Sturm sequences for two spins 5/2 in opposite fields

Two spins 5/2 with total Sᶻ = 0 have H = JS₁ᶻS₂ᶻ + b(S₁ᶻ − S₂ᶻ) + g(S₁⁺S₂⁻ + h.c.). Enclose the two lowest levels E₀ and E₁ for
  (a) J = −1, b = −6, g = 2
  (b) J = 2, b = −3, g = 2
  (c) J = 3, b = 2, g = 2
  (d) J = −2, b = 4, g = 1

Bounds are rounded outwards (lower ones down, upper ones up). Percentages come from the rounded numbers as printed, and are rounded up.

(a) In the states with S₁ᶻ = k − 5/2, for k = 0 to 5, H is tridiagonal, and the squared element from k to k + 1 is cₖ = g²(k + 1)²(5 − k)². The diagonal is d = (36.25, 20.25, 6.25, −5.75, −15.75, −23.75), and c = (100, 256, 324, 256, 100). With √c ≤ (10, 16, 18, 16, 10), Gershgorin gives E₀ ≥ −41.75. Gaussian elimination writes H − E as a sum of squares, weighted by the pivots q₀ = d₀ − E and qₖ₊₁ = dₖ₊₁ − E − cₖ/qₖ. By Sylvester's law of inertia, as many are negative as there are levels below E. They are exact fractions, shown rounded:
E | pivots (rounded) | levels below E
−35.9 | 72.15, 54.76, 37.48, 21.50, 8.25, 0.02 | 0
−35.8 | 72.05, 54.66, 37.37, 21.38, 8.08, −0.33 | 1
−22.7 | 58.95, 41.25, 22.74, 2.70, −87.70, 0.09 | 1
−22.6 | 58.85, 41.15, 22.63, 2.53, −94.25, −0.09 | 2
So −35.9 < E₀ < −35.8 and −22.7 < E₁ < −22.6. E₁ − E₀ is 13.2 to within 0.8%.

(b) The diagonal is d = (2.5, 4.5, 2.5, −3.5, −13.5, −27.5), and c = (100, 256, 324, 256, 100). With √c ≤ (10, 16, 18, 16, 10), Gershgorin gives E₀ ≥ −39.5.
E | pivots (rounded) | levels below E
−36.3 | 38.80, 38.22, 32.10, 22.71, 11.53, 0.12 | 0
−36.2 | 38.70, 38.12, 31.98, 22.57, 11.36, −0.10 | 1
−25.5 | 28.00, 26.43, 18.31, 4.31, −47.42, 0.11 | 1
−25.4 | 27.90, 26.32, 18.17, 4.07, −50.99, −0.14 | 2
So −36.3 < E₀ < −36.2 and −25.5 < E₁ < −25.4. E₁ − E₀ is 10.8 to within 1.0%.

(c) The diagonal is d = (−28.75, −12.75, −2.75, 1.25, −0.75, −8.75), and c = (100, 256, 324, 256, 100). With √c ≤ (10, 16, 18, 16, 10), Gershgorin gives E₀ ≥ −38.75.
E | pivots (rounded) | levels below E
−36.7 | 7.95, 11.37, 11.44, 9.62, 9.34, 17.25 | 0
−36.6 | 7.85, 11.11, 10.81, 7.88, 3.35, −1.96 | 1
−27 | −1.75, 71.39, 20.66, 12.57, 5.89, 1.26 | 1
−26.9 | −1.85, 68.20, 20.40, 12.26, 5.28, −0.80 | 2
So −36.7 < E₀ < −36.6 and −27 < E₁ < −26.9. E₁ − E₀ is 9.7 to within 1.1%.

(d) The diagonal is d = (−7.5, −7.5, −3.5, 4.5, 16.5, 32.5), and c = (25, 64, 81, 64, 25). With √c ≤ (5, 8, 9, 8, 5), Gershgorin gives E₀ ≥ −20.5.
E | pivots (rounded) | levels below E
−17 | 9.50, 6.87, 4.18, 2.13, 3.47, 42.30 | 0
−16.9 | 9.40, 6.74, 3.91, 0.66, −63.92, 49.79 | 1
−8.6 | 1.10, −21.63, 8.06, 3.05, 4.11, 35.02 | 1
−8.5 | 1.00, −24.00, 7.67, 2.43, −1.29, 60.44 | 2
So −17 < E₀ < −16.9 and −8.6 < E₁ < −8.5. E₁ − E₀ is 8.4 to within 1.2%.